Extinction rate of branching run-and-tumble particles

Each site of an infinite chain is empty (0) or holds a particle (moving right, R, or left, L). Strings of adjacent sites change as follows:
R → 0 and L → 0 at rate 1 each
R0 → 0R and 0L → L0 at rate 0.5 each
R → L and L → R at rate 1.5 each
R0 → RR and 0L → LL at rate 0.25 each
Bound the gap α above the empty state: the supremum of the rates at which the mean particle number decays exponentially from every finite start.

Bounds are rounded outwards (lower ones down, upper ones up). Percentages come from the printed bounds.

Let [w] count the occurrences of a pattern w, with * for any site, and let a prime denote the expected rate of change. Empty sites can be eliminated, as in [R0] = [R] − [RL] − [RR]. Then
[L]′ = −2.25[L] + 1.5[R] − 0.25[LL] − 0.25[RL]
[R]′ = 1.5[L] − 2.25[R] − 0.25[RL] − 0.25[RR]
[LL]′ = 0.25[L] − 5.75[LL] + 1.5[LR] + 1.25[RL] + 0.75[L*L] − 0.25[LLL] − 0.75[LRL] + 0.5[RLL]
[LR]′ = 1.5[LL] − 6[LR] + 1.5[RR] + 0.5[LLR] + 0.5[LRL] + 0.5[LRR] + 0.5[RLR]
[RL]′ = 1.5[LL] − 5[RL] + 1.5[RR] + 1.5[R*L] − 1.5[RLL] − 1.5[RRL]
[RR]′ = 0.25[R] + 1.5[LR] + 1.25[RL] − 5.75[RR] + 0.75[R*R] − 0.75[RLR] + 0.5[RRL] − 0.25[RRR]

Lower bounds. These equations need not close. It is enough to find a combination F, at least a multiple of the particle number, with F′ ≤ −γF in every finite configuration; then α ≥ γ.
- F = [L] + [R] has F′ = −0.75[L] − 0.75[R] − 0.25[LL] − 0.5[RL] − 0.25[RR]. On the configurations R, L, RR, RL, LR, LL, −F′/F is 0.75, 0.75, 0.88, 1.00, 0.75, 0.88. In general −F′ − 0.75F = 0.25[RR] + 0.5[RL] + 0.25[LL] ≥ 0, so α ≥ 0.75.
- F = 15[L] + 15[R] − 2[LL] − [LR] − 3[RL] − 2[RR] = 13[R] + 13[L] + [0R] + 2[0L] + [R0] has F′ = −11.75[L] − 11.75[R] + 1.75[LL] + 2.5[RL] + 1.75[RR] − 1.5[L*L] + 0.5[LLL] − 0.5[LLR] + [LRL] − 0.5[LRR] − 4.5[R*L] − 1.5[R*R] + 3.5[RLL] + [RLR] + 3.5[RRL] + 0.5[RRR]. On the configurations R, L, RR, RL, LR, LL, −F′/F is 0.78, 0.78, 0.78, 0.78, 0.81, 0.78. In general −F′ − 0.77F = 0.19[RR] + 0.21[RL] + 1.17[LR] + 0.19[LL] + 0.2[0R0] + 0.2[0L0] + 1.5[R0R] + 4.5[R0L] + 0.8[RRR] + 0.8[RRL] + 0.3[RLR] + 0.8[RLL] + 1.5[L0L] + 0.3[LRR] + 0.3[LRL] + 0.3[LLR] + 0.8[LLL] ≥ 0, so α ≥ 0.77.

Upper bounds. Ending the process once its particles span more than 2 sites only speeds the decay. The shapes R, L, RR, RL, LR, LL then have the generator G = [[−2.75,1.5,0.25,0,0,0], [1.5,−2.75,0,0,0,0.25], [2,0,−5.75,1.5,1.5,0], [1,1,1.5,−5,0,1.5], [1,1,1.5,0,−6.5,1.5], [0,2,0,1.5,1.5,−5.75]]. The vector f = (24, 24, 27, 32, 23, 27) has −Gf = (23.25, 23.25, 24.75, 31, 20.5, 24.75) ≤ 0.969f, so α ≤ 0.969. Widths 1, 2, 3, 5, 7 with f optimized give 1.25, 0.963, 0.861, 0.803, 0.7907 (the last in 2 s).

An F with F′ ≥ −γF likewise gives α ≤ γ. Linear programs over the patterns up to each length, verified in integers, give:
length | α ≥ | α ≤ | seconds
1 | 0.750 | 1.00 | 0.2
2 | 0.7832 | 0.880 | 0.2
3 | 0.7870 | 0.829 | 0.3
4 | 0.7876 | 0.806 | 0.7
5 | 0.7877 | 0.7953 | 8

So 0.7877 ≤ α ≤ 0.7907, a width of 0.38% of the upper bound. Counts of single sites reach 95% of the upper bound.